Second-order bounds on the number of promoted electrons in H₂BCH₂

H₂BCH₂ has the twofold axis z pointing from B to C, and its two ends twisted by τ from the planar (yz) form. It has B–H = 1.21 Å, B–C = 1.53 Å, C–H′ = 1.10 Å, ∠HBC = 120°, ∠H′CB = 123° and τ = 0°. Ĥ is the Coulomb Hamiltonian of 9 electrons (6 more are frozen) in 9 orbitals: 4a₁² 1b₂² 5a₁² 2b₂² 1b₁¹ of Hartree–Fock (ROHF) in cc-pVDZ, and the lowest 4 of the 6 virtual combinations closest to the STO-3G space. Its rounded integrals define a finite-basis problem, not the continuum one. Energies are in Eh, with totals counted from E(ROHF) = −64.826 Eh. The spin-averaged Fock levels are 4a₁ −0.668 (36% on B), 1b₂ −0.589 (45% on C), 5a₁ −0.501, 2b₂ −0.461 (49% on H), 1b₁ −0.159 (82% on C), 2b₁ 0.292 (82% on B), 3b₂ 0.568 (34% on H′), 6a₁ 0.596 and 7a₁ 0.641 (50% on B). Percentages are uncertified weights of orbitals on sets of like atoms and, below, of vectors in excitations i → a of the ROHF determinant (only the largest are listed).

ψ is the lowest of 2168 ²B₁ states (in C₂v), and A is the number of promoted electrons, the total occupation of the orbitals that ROHF leaves empty. Operators are projected on these states. Enclose ⟨A⟩ in ψ with a width quadratic in the error of the trial states φ: configuration interaction with at most a given number of unpaired electrons, the seniority. A sharp floor under the second level may be used. Bounds are rounded outwards. Widths are taken from the printed bounds; other table entries, intermediate steps and diagnostics use unrounded values.

As exceptions, shares of the width and ratios quoted in the text come from the printed numbers. The bound s on the sine of φ's angle to ψ is rounded up.

The one-electron matrix of A has the rounded eigenvalues 0 (×5), 1 (×4). Filling the unrounded ones from either end with 5 up spins and 4 down spins gives A₋ = 0 ≤ A ≤ A₊ = 8. The second ²B₁ level (96% 1b₁ → 2b₁), rounded down, is β = 0.312. A verified Cholesky factorization of Ĥ − β plus a rank-one term proves that only ψ lies below it (this step needs the whole matrix, and is not timed below). Let E and a be the means in φ, r = (Ĥ − E)φ, σ = ‖r‖ and f = (A − a)φ. By Temple and Eckart, the sine of φ's angle to ψ is at most s = σ/√(σ² + (β − E)²).

For x ⊥ φ, subtracting [Ĥ, |x⟩⟨φ| − |φ⟩⟨x|] from A leaves ⟨A⟩ unchanged since ψ is an eigenstate (the hypervirial theorem). In φ, the mean becomes a′ = a − 2⟨r, x⟩ and the spread ρ = ‖f − Kx‖, where K is Ĥ − E projected off φ. Splitting ψ along and across φ then puts ⟨A⟩ between a′ ∓ 2sρ + s²(A∓ − a′ ∓ 2σ‖x‖), and solving Kx ≈ f removes the term linear in s.

Seniority 5 has E = −0.0293 and σ = 0.006810, so s = 0.006810/√(0.006810² + 0.3413²) ≈ 0.0200. It has a = 0.03707, ‖f‖ = 0.2695 and ⟨r, f⟩ = 0. On f, K has mean 1.5742 and root mean square 1.5992, so the best multiple is x = (1.5742/1.5992²) f = 0.616 f, with ρ = 0.2695×√(1 − (1.5742/1.5992)²) ≈ 0.0475. With x minimizing ρ among m vectors f, Kf, …:
m | ms | ρ | ‖x‖ | a′ | 2sρ | lower | upper
0 | – | 0.270 | 0 | 0.03707 | 0.0108 | 0.026 | 0.051
1 | 10 | 0.0475 | 0.166 | 0.03707 | 0.00190 | 0.0351 | 0.0422
2 | 20 | 0.0202 | 0.178 | 0.03714 | 0.000805 | 0.0363 | 0.0412
4 | 30 | 0.00575 | 0.184 | 0.03712 | 0.000229 | 0.0368 | 0.0406
8 | 44 | 0.00103 | 0.186 | 0.03712 | 4.09×10⁻⁵ | 0.0370 | 0.0404
16 | 66 | 6.77×10⁻⁶ | 0.186 | 0.03712 | 2.70×10⁻⁷ | 0.0371 | 0.0403

At m = 4 the bounds are 0.03712 − 0.000229 − 0.000398×(0.037 + 0.0025) and 0.03712 + 0.000229 + 0.000398×(7.963 + 0.0025). The two terms in ρ are then 12% of the width, against 86% at m = 0. The last x is 7.7% 4a₁² → 2b₁², 7.5% 2b₂² → 7a₁² and 5.4% 4a₁ 2b₂ → 3b₂ 7a₁, and its largest contributions to a′ − a are 1.5×10⁻⁵ (4a₁ 1b₂ 5a₁ 2b₂ → 3b₂² 6a₁ 7a₁), 1.2×10⁻⁵ (4a₁ 1b₂ 5a₁ → 3b₂ 6a₁ 7a₁) and 8.2×10⁻⁶ (4a₁ 5a₁ 2b₂ 1b₁ → 2b₁ 3b₂ 6a₁ 7a₁).

Diagonalization gives 0.0371, from which these errors are counted. Each row uses the first m within 15% of its best width (before clipping to A's range), and the last column divides its width by 0.0371, the distance from ROHF's 0 to the uncertified true 0.0371 (A₋ or A₊ marks a bound no better than that):
φ | dimension | σ | s | error of a | of the last a′ | width at m = 0 | m used | lower | upper | relative width
ROHF | 1 | 0.216 | 0.571 | −0.037 | −0.037 | 2.6 | 0 | A₋ | 2.6 | 70
seniority 1 | 140 | 0.165 | 0.453 | −0.023 | −0.020 | 1.9 | 1 | A₋ | 1.7 | 46
seniority 3 | 860 | 0.131 | 0.367 | −0.014 | −0.012 | 1.3 | 1 | A₋ | 1.2 | 32
seniority 5 | 2000 | 0.00681 | 0.0200 | −7.0×10⁻⁵ | −2.1×10⁻⁵ | 0.025 | 4 | 0.0368 | 0.0406 | 0.10

For ROHF the commutator gains less than 15%. From seniority 1 to seniority 5, s falls 23-fold, the plain width 76-fold and the corrected one 450-fold. The largest changes of occupation from ROHF are 4a₁ −0.010, 1b₂ −0.009, 2b₂ −0.009, 3b₂ +0.011 and 7a₁ +0.013 (uncertified).

Changing B–C from 1.53 Å, with new orbitals, seniority 5 gives:
B–C | ROHF | range | s | m | ρ | a′ | lower | upper
1.30 Å | 0 | [0, 8] | 0.024 | 4 | 0.0045 | 0.0441 | 0.0438 | 0.0488
1.80 Å | 0 | [0, 8] | 0.040 | 8 | 0.0039 | 0.049 | 0.048 | 0.063
2.10 Å | 0 | [0, 8] | 0.069 | 8 | 0.010 | 0.085 | 0.083 | 0.124
2.40 Å | 0 | [0, 8] | 0.12 | 8 | 0.017 | 0.14 | 0.13 | 0.24

So ⟨A⟩ is lower at 1.53 Å than at any other value shown.